The hyperfine ground state of an organic radical with 15 nuclei

A spin 1/2, S₁, has H = Σ A S₁·I (model values, MHz) with 1 × ¹³C (I = 1/2, A = 60), 6 × ¹⁹F (I = 1/2, A = 20), 2 × ²H (I = 1, A = 12) and 6 × ¹H (I = 1/2, A = 8). Bound the lowest energy E₀.

Bounds are rounded outwards (lower ones down, upper ones up), term by term in the sums for δ. Errors come from the printed bounds.

E₀ is at least the sum of the minima of H's parts, and for spins a ≤ b a dot product lies between −a(b+1) and ab. Nucleus by nucleus, E₀ ≥ −60×(1/2)×(1/2 + 1) − 6×20×(1/2)×(1/2 + 1) − 2×12×(1/2)×(1 + 1) − 6×8×(1/2)×(1/2 + 1) = −195.

Call the groups' total spins S₂ to S₅. A star of bonds has no sign problem, so by Perron–Frobenius the ground state has each at its largest size, K = 1/2 for S₂, 6×1/2 = 3 for S₃, 2×1 = 2 for S₄ and 6×1/2 = 3 for S₅. Lieb–Mattis gives its total spin, S = |1/2 + 3 + 2 + 3 − 1/2| = 8. The collinear state gives E₀ ≤ −(1/2)×(60×1/2 + 20×3 + 12×2 + 8×3) = −69, and group by group E₀ ≥ −60×(1/2)×(1/2 + 1) − 20×(1/2)×(3 + 1) − 12×(1/2)×(2 + 1) − 8×(1/2)×(3 + 1) = −119.

Slice the couplings into nested layers, each with one coupling to a sum of spins S(…):
  40 S₁·S₂ ≥ −40×(1/2)×(1/2 + 1) = −30
  8 S₁·S(2,3) ≥ −8×(1/2)×(7/2 + 1) = −18
  4 S₁·S(2,3,4) ≥ −4×(1/2)×(11/2 + 1) = −13
  8 S₁·S(2,3,4,5) ≥ −8×(1/2)×(17/2 + 1) = −38
So E₀ ≥ −99.

For spin 1/2 and A > 0 the ground state has every group up and the central spin down, mixed with single flip-flops. Its energy is −ΣAK/2 − δ, where the secular equation reads δ = Σ A²K/(2ΣAK + 2δ − A). Here 2ΣAK = 276 and A²K = 60²×1/2 = 1800, 20²×3 = 1200, 12²×2 = 288, 8²×3 = 192. The right side falls with δ, so upper and lower bounds alternate, starting from half the largest A:
  δ ≤ 30 gives δ ≥ 1800/276 + 1200/316 + 288/324 + 192/328 ≥ 6.52 + 3.79 + 0.88 + 0.58 = 11.77
  δ ≥ 11.77 gives δ ≤ 1800/239.54 + 1200/279.54 + 288/287.54 + 192/291.54 ≤ 7.52 + 4.3 + 1.01 + 0.66 = 13.49
  δ ≤ 13.49 gives δ ≥ 1800/242.98 + 1200/282.98 + 288/290.98 + 192/294.98 ≥ 7.408 + 4.24 + 0.989 + 0.65 = 13.287
  δ ≥ 13.287 gives δ ≤ 1800/242.574 + 1200/282.574 + 288/290.574 + 192/294.574 ≤ 7.421 + 4.247 + 0.992 + 0.652 = 13.312
So E₀ ≥ −(276/4 + 13.312) = −82.312, and E₀ ≤ −82.287.

From above, couple spins of sizes a and b to c (a ⊗ b → c), step by step. In a coupled state Sᵢ acts as gᵢS(X) (projection theorem), with g = 1 at first. Joining X to Y adds the energy G times the product S(X)·S(Y), where G = Σ A gᵢgⱼ over the bonds between them:
  Align S(2,3,4) to 11/2: g = 1/11 for spin 1/2, 4/11 for spin 2 and 6/11 for spin 3.
  S₁ with S(2,3,4), 1/2 ⊗ 11/2 → 5: product (30 − 0.75 − 35.75)/2 = −3.25, G = 60×(1/11) + 20×(6/11) + 12×(4/11) = 228/11, energy −741/11; g scales by (0.75 − 3.25)/30 = −1/12 and 13/12.
  S(1,2,3,4) with S₅, 5 ⊗ 3 → 8: product (72 − 30 − 12)/2 = 15, G = 8×(−1/12) = −2/3, energy −10.
So E₀ ≤ −741/11 − 10 = −851/11, with S = 8.

Diagonalizing 5 states certifies −82.3079 ≤ E₀ ≤ −82.3078 MHz. Measured from the upper end, and relative to the 13.3078 that it gains below the collinear state, the errors are 847% for nuclei, 276% for groups, 125% for layers, 0.032% for δ's lower bound on E₀ and 37% for the coupled state. At total Sᶻ = 8, ⟨Sᶻ⟩ ≈ −0.407 for S₁, 0.445 for S₂, 2.973 for S₃, 1.994 for S₄ and 2.996 for S₅, which add up to it apart from rounding.